Ground state of a quantum graph with two independent loops and eight Dirichlet ends

The wires are AB, AN, BC, CD, CF, DE, EH, FG, FL, HI, HJ, IK, JL, JM, KN, AO, BO, DO, EO, IO, KO, LO, NO of length 1. On each, the Hamiltonian is −d²/dx². At an end marked O, ψ = 0. At the vertices A to N, ψ is continuous and its outgoing slopes add up to zero. Bound the lowest level λ₁.

Bounds are rounded outwards (lower ones down, upper ones up), and the tabulated energies are rounded up. Gaps come from the printed bounds.

The total length is 23, and cutting FG or JM would isolate a part from O, so rearrangement onto an interval with one free end gives λ₁ ≥ π²/2116 ≥ 0.00466.

The torsion function w solves −w″ = 1. Its vertex values, named after the vertices, obey Σ(own − neighbour's)/ℓ = Σℓ/2, summed over a vertex's wires, of lengths ℓ:

6A − 2B − 2N = 3
−2A + 6B − 2C = 3
−2B + 6C − 2D − 2F = 3
−2C + 6D − 2E = 3
−2D + 6E − 2H = 3
−2C + 6F − 2G − 2L = 3
−2F + 2G = 1
−2E + 6H − 2I − 2J = 3
−2H + 6I − 2K = 3
−2H + 6J − 2L − 2M = 3
−2I + 6K − 2N = 3
−2F − 2J + 6L = 3
−2J + 2M = 1
−2A − 2K + 6N = 3

So (A, B, C, D, E, F, G, H, I, J, K, L, M, N) = (183, 231, 363, 255, 255, 456, 505, 363, 231, 456, 183, 353, 505, 171)/98.

wire | ℓ | w, with x from the first end | maximum | ∫w | ∫w²
AB | 1 | 183/98 + 97x/98 − x²/2 | 2.357 at x = 97/98 | 2.1956 | 4.84
AN | 1 | 183/98 + 37x/98 − x²/2 | 1.939 at x = 37/98 | 1.8895 | 3.57
BC | 1 | 33/14 + 181x/98 − x²/2 | 3.704 at C | 3.1139 | 9.85
CD | 1 | 363/98 − 59x/98 − x²/2 | 3.704 at C | 3.2364 | 10.58
CF | 1 | 363/98 + 71x/49 − x²/2 | 228/49 at F | 179/42 | 18.24
DE | 1 | 255/98 + x/2 − x²/2 | 2.727 at x = 1/2 | 2.6854 | 7.21
EH | 1 | 255/98 + 157x/98 − x²/2 | 3.704 at H | 3.2364 | 10.58
FG | 1 | 228/49 + x − x²/2 | 5.153 at G | 4.9864 | 24.89
FL | 1 | 228/49 − 27x/49 − x²/2 | 228/49 at F | 4.2109 | 17.82
HI | 1 | 363/98 − 83x/98 − x²/2 | 3.704 at H | 3.1139 | 9.85
HJ | 1 | 363/98 + 71x/49 − x²/2 | 228/49 at J | 179/42 | 18.24
IK | 1 | 33/14 + x/98 − x²/2 | 2.357 at x = 1/98 | 2.1956 | 4.84
JL | 1 | 228/49 − 27x/49 − x²/2 | 228/49 at J | 4.2109 | 17.82
JM | 1 | 228/49 + x − x²/2 | 5.153 at M | 4.9864 | 24.89
KN | 1 | 183/98 + 37x/98 − x²/2 | 1.939 at x = 37/98 | 1.8895 | 3.57
AO | 1 | 183/98 − 67x/49 − x²/2 | 1.867 at A | 1.0170 | 1.33
BO | 1 | 33/14 − 13x/7 − x²/2 | 33/14 at B | 53/42 | 2.06
DO | 1 | 255/98 − 103x/49 − x²/2 | 2.602 at D | 1.3844 | 2.48
EO | 1 | 255/98 − 103x/49 − x²/2 | 2.602 at E | 1.3844 | 2.48
IO | 1 | 33/14 − 13x/7 − x²/2 | 33/14 at I | 53/42 | 2.06
KO | 1 | 183/98 − 67x/49 − x²/2 | 1.867 at K | 1.0170 | 1.33
LO | 1 | 353/98 − 152x/49 − x²/2 | 3.602 at L | 1.8844 | 4.63
NO | 1 | 171/98 − 61x/49 − x²/2 | 1.745 at N | 0.9558 | 1.17

For a positive function, the least value of −w″/w is a lower bound (Barta), so λ₁ ≥ 1/max w ≥ 0.1940. As a trial state, w gives λ₁ ≤ ∫w/∫w² ≈ 60.641/204.33, at most 0.2968.

Grounding one more vertex (ψ = 0 there) gives a lowest level of at most λ₂. The new torsion function peaks at 5.032 for A, 4.869 for B, 4.322 for C, 4.591 for D, 4.591 for E, 3.781 for F, 4.434 for G, 4.322 for H, 4.869 for I, 3.781 for J, 5.032 for K, 81/29 for L, 4.434 for M and 5.034 for N. With L grounded it has A = 195/116, B = 223/116, C = 75/29, D = 237/116, E = 237/116, F = 133/58, G = 81/29, H = 75/29, I = 223/116, J = 133/58, K = 195/116, M = 81/29, N = 47/29 and peaks at G and at M, so Barta gives λ₂ ≥ 0.358.

The energy of w is 60.641/204.33 ≈ 0.29678, and its variance is 23/204.33 − 0.29678² ≈ 0.02448. Temple's bound is 0.29678 − 0.02448/(0.358 − 0.29678), which leaves nothing. Each further step solves −v″ = w and replaces w by v. The table gives its energy and variance, and Temple's bound both with λ₂ ≥ 0.358 and with λ₂ ≥ 0.58, which an exact count of levels proves.

step | upper | variance | lower, with 0.358 | with 0.58 | smaller gap/upper | time so far
1 | 0.2968 | 0.02448 | no bound | 0.2103 | 29% | <1 ms
2 | 0.27661 | 0.00135 | 0.2600 | 0.2721 | 1.6% | 3 ms
3 | 0.27445 | 0.000148 | 0.27267 | 0.27396 | 0.18% | 6 ms
4 | 0.274207 | 1.65×10⁻⁵ | 0.274010 | 0.274153 | 0.020% | 9 ms